Closed-form bounds for a 16-site piece of the square lattice in the Hubbard model

The sites, with one orbital each, lie on a square grid:

 1   2   3   4   5   6
 7   8   9  10  11  12
13  14  15  16

The 23 nearest-neighbour bonds are 1–2–3–4–5–6, 7–8–9–10–11–12, 13–14–15–16, 1–7, 2–8, 3–9, 4–10, 5–11, 6–12, 7–13, 8–14, 9–15 and 10–16. The Hamiltonian is H = −t Σ hᵢⱼ + U Σ nᵢ↑nᵢ↓, where hᵢⱼ = Σσ (c†ᵢσ cⱼσ + h.c.) hops along a bond. Here t = 1 and U = 6, so energies are in units of t.

We bracket E₀, the lowest energy of this finite lattice model with 16 electrons, from the bond graph and its spectrum. Working figures are rounded, while bounds come from interval arithmetic.

Bounds are rounded outwards (lower ones down, upper ones up), and working figures to the nearest. Gaps and percentages come from the printed bounds, and a percentage after “at least” is rounded down.

The graph is bipartite, with the eight sites 1, 3, 5, 8, 10, 12, 13 and 15 on one sublattice and eight on the other, so by Lieb's theorem the ground state has spin 0. Its adjacency matrix A has two zero eigenvalues, and the others are ±x, where y = x² solves y⁷ − 23y⁶ + 190y⁵ − 712y⁴ + 1263y³ − 1000y² + 326y − 30 = 0. So x = 3.1195, 2.4587, 1.7959, 1.5953, 0.8467, 0.7680 and 0.3833. Dropping the repulsion gives E₀ ≥ −2Σx ≥ −21.935.

At half filling the repulsion equals 3Σ(nᵢ − 1)². Shared equally among each site's bonds, it leaves 23 dimers, whose lowest states are singlets at w/2 − √(w²/4 + 4), with w the mean of 6/degree over the two ends.

degrees | bonds | w | energy ≥
2 and 2 | 1 | 3 | −1.0000
2 and 3 | 7 | 5/2 | −1.1085
2 and 4 | 1 | 9/4 | −1.1697
3 and 3 | 5 | 2 | −1.2361
3 and 4 | 7 | 7/4 | −1.3081
4 and 4 | 2 | 3/2 | −1.3861

These add up to −28.0386, worse than dropping the repulsion. Give each site all of its repulsion and half of each hop. Its d neighbours act as one orbital with hopping √d/2, so that star's lowest energy is 1.5 − √(2.25 + d). With five of degree 2, eight of degree 3 and three of degree 4, E₀ ≥ −5×0.5616 − 8×0.7913 − 3×1.0000 = −12.1384.

Langer and Mattis's bound splits H − 24 by spin, into two copies of Tσ + 1.5Σsᵢ(nᵢσ − ½), where Tσ is one spin's hopping and sᵢ = 2nᵢ,−σ − 1 = ±1 is conserved. With s the diagonal matrix of those signs, each is at least −½tr√(A² + 2.25 − 1.5(As + sA)). Changing sign on one sublattice reverses only the last term, so by concavity it can be dropped:
E₀ ≥ 24 − tr√(A² + 2.25) ≈ 24 − 2(3.4614 + 2.8801 + 2.3399 + 2.1897 + 1.7225 + 1.6852 + 1.5482) − 2×1.5 = −10.6540, and the certified bound is E₀ ≥ −10.654.

For upper bounds, let the two spins fill the negative levels of −A with opposite staggered potentials ±Δ. At Δ = 2.6, with ω = √(x² + Δ²), each eigenvalue ±x contributes −x²/ω to the hopping energy and Δ/ω to the total staggered moment.

x | eigenvalues | ω | x²/ω | Δ/ω
3.1195 | 2 | 4.061 | 2.396 | 0.640
2.4587 | 2 | 3.578 | 1.690 | 0.727
1.7959 | 2 | 3.160 | 1.021 | 0.823
1.5953 | 2 | 3.050 | 0.834 | 0.852
0.8467 | 2 | 2.734 | 0.262 | 0.951
0.7680 | 2 | 2.711 | 0.218 | 0.959
0.3833 | 2 | 2.628 | 0.056 | 0.989
0.0000 | 2 | 2.600 | 0.000 | 1.000

The hopping energy is −12.954, and the moment per site is m = 0.8676. Each site's double occupancy is (1 − mᵢ²)/4, and uneven moments only lower the total, so this spin-density wave's repulsion is at most 24(1 − m²) ≈ 5.934, and E₀ ≤ −7.019. A self-consistent unrestricted determinant reaches −7.034, with |n↑ − n↓| = 0.90 (1, 6, 12, 13, 16), 0.86 (2, 3, 4, 5, 7, 11, 14, 15), 0.83 (8, 9) and 0.82 (10) on the sites in brackets.

A product of singlets puts the two-electron ground state on 1–2, 3–4, 5–11, 6–12, 7–13, 8–14, 9–15 and 10–16 (3 − √13 = −0.6056 each). The other 15 bonds average to zero, so E₀ ≤ −4.844.

With the unrestricted determinant, −10.654 ≤ E₀ ≤ −7.034, a gap of 51% of that state's binding energy from separate sites. A matrix-product state of bond dimension 200 reaches −8.285, so at least 34% of that gap is on the upper side. Redoing the closed-form constructions at other U gives:

U | E₀ ≥ | ≤ spin-density wave | ≤ product of singlets | gap to the best of these
0.5 | −20.293 | −19.974 | −14.124 | 1.6%
1 | −18.854 | −18.044 | −12.492 | 4.5%
2 | −16.469 | −14.477 | −9.888 | 14%
4 | −13.022 | −9.654 | −6.627 | 35%
8 | −8.944 | −5.457 | −3.777 | 64%
16 | −5.278 | −2.835 | −1.969 | 86%